Flux 0 or π in the infinite-U Hubbard model on the triangular necklace

Spin-½ electrons move on an infinite one-dimensional lattice with sites A, B and C in each cell, and the operators c are projected so that no site is doubly occupied. Each cell's bonds, with the far end's cell offset in brackets, are of three types:
  α (in triangles): A–B, A–C, with t = 1
  β (in triangles): B–C, with t = 1
  γ (backbone): A–A(1), with t = 0.25
Coordination numbers are 4 for A, and 2 for B and C.

  H = −Σ_bonds t T_ij,

with T_ij = Σ_σ (c†_iσ c_jσ + h.c.) and n_i = n_i↑ + n_i↓. In a second model t has the opposite sign on A–C, in every cell. Which has the lower ground-state energy per site e, at n = 1/6, 1/3, 1/2, 2/3 and 5/6 electrons per site?

Bounds are rounded outwards (lower ones down, upper ones up). Gaps come from the printed numbers.

Only the product of signs around a ring matters. The mean diagonal element of the k-th power of the matrix −t_ij sums closed walks of k steps. For k = 2 to 5 it is 49/24, −2, 2435/384 and −125/12 in the first model, and 49/24, 2, 2435/384 and 125/12 in the second, so rings of three sites tell them apart.

Lower bounds come from Anderson's argument. In a symmetry-averaged state equivalent terms have equal means, so one cell of H − μ Σ n_i has the same mean as any cluster operator h with the same total coefficient for each type of term. That mean is at least the lowest level of h over all particle numbers. The equivalent sites are B ~ C. In the second model the symmetries may change signs of c, so within a type a hopping on a reversed bond counts with a minus sign. The coefficients are optimized on the sites A0 A1 B1 C1 A2, and then on A0 B0 C0 A1 B1 C1 A2 B2 C2, there with T_ij and S_i·S_j allowed on further pairs (S_i the spin at i), in 2 s a point. Sites are named by position, so B1 is site B of cell 1. Upper bounds are from matrix-product states of bond dimension up to 56. The gap between the two is given relative to the energy that the upper bound gains over uncorrelated sites, filled at random. These have energy 0.

For the first model at n = 1/2, with sites numbered from 1 as listed, the coefficients on five sites, at μ = 0.03, round to
  h = −2(T_23 + T_24)/2 − T_34 − 0.25(T_12 + T_25)/2 − 0.03(n_1 + n_5)/2 − 0.06(n_3 + n_4)/2.
With 0, 1, 2, … electrons the lowest levels are about 0.00, −2.03, −2.160, −2.159, −2.08, −0.09. The proved minimum gives e ≥ [−2.1600 + 0.03 × 1.5]/3 = −0.7050. A separate certificate, not shown, has less rounded coefficients, and its own minimum over all particle numbers gives −0.7048.

For the second, the coefficients on five sites, at μ = −0.997, round to
  h = −T_23 + T_24 − T_34 − 0.25(T_12 + T_25)/2 + 0.997 n_2 + 0.997 n_3 + 0.997 n_4.
The levels are about 0.00, −0.147, −0.150, −0.150, −0.01, 2.99. The proved minimum gives e ≥ [−0.1505 − 0.997 × 1.5]/3 ≥ −0.5487.

The table's other lower bounds, including all those on 9 sites, come from separate certificates that are not shown. Unless stated otherwise, what follows uses the better lower bound in each row.
n | model | lower bound, 5 sites | lower bound, 9 sites | upper bound | gap
1/6 | first | −0.3644 | −0.3556 | −0.3531 | 0.71%
1/6 | second | −0.2155 | −0.2084 | −0.2039 | 2.2%
1/3 | first | −0.6736 | −0.6705 | −0.6701 | 0.060%
1/3 | second | −0.3822 | −0.3749 | −0.3701 | 1.3%
1/2 | first | −0.7048 | −0.6857 | −0.6833 | 0.35%
1/2 | second | −0.5487 | −0.5408 | −0.5368 | 0.75%
2/3 | first | −0.6708 | −0.6705 | −0.6703 | 0.030%
2/3 | second | −0.6713 | −0.6700 | −0.6697 | 0.045%
5/6 | first | −0.3644 | −0.3554 | −0.3528 | 0.74%
5/6 | second | −0.3644 | −0.3556 | −0.3528 | 0.79%

The second energy minus the first lies, at
  n = 1/6: between −0.2084 + 0.3531 = 0.1447 and −0.2039 + 0.3556 = 0.1517, so the first model is lower.
  n = 1/3: between −0.3749 + 0.6701 = 0.2952 and −0.3701 + 0.6705 = 0.3004, so the first model is lower.
  n = 1/2: between −0.5408 + 0.6833 = 0.1425 and −0.5368 + 0.6857 = 0.1489, so the first model is lower.
  n = 2/3: between −0.6700 + 0.6703 = 0.0003 and −0.6697 + 0.6705 = 0.0008, so the first model is lower.
  n = 5/6: between −0.3556 + 0.3528 = −0.0028 and −0.3528 + 0.3554 = 0.0026, so these bounds do not decide. The trial energies agree as printed.
The 5-site bounds already decide n = 1/6, 1/3 and 1/2.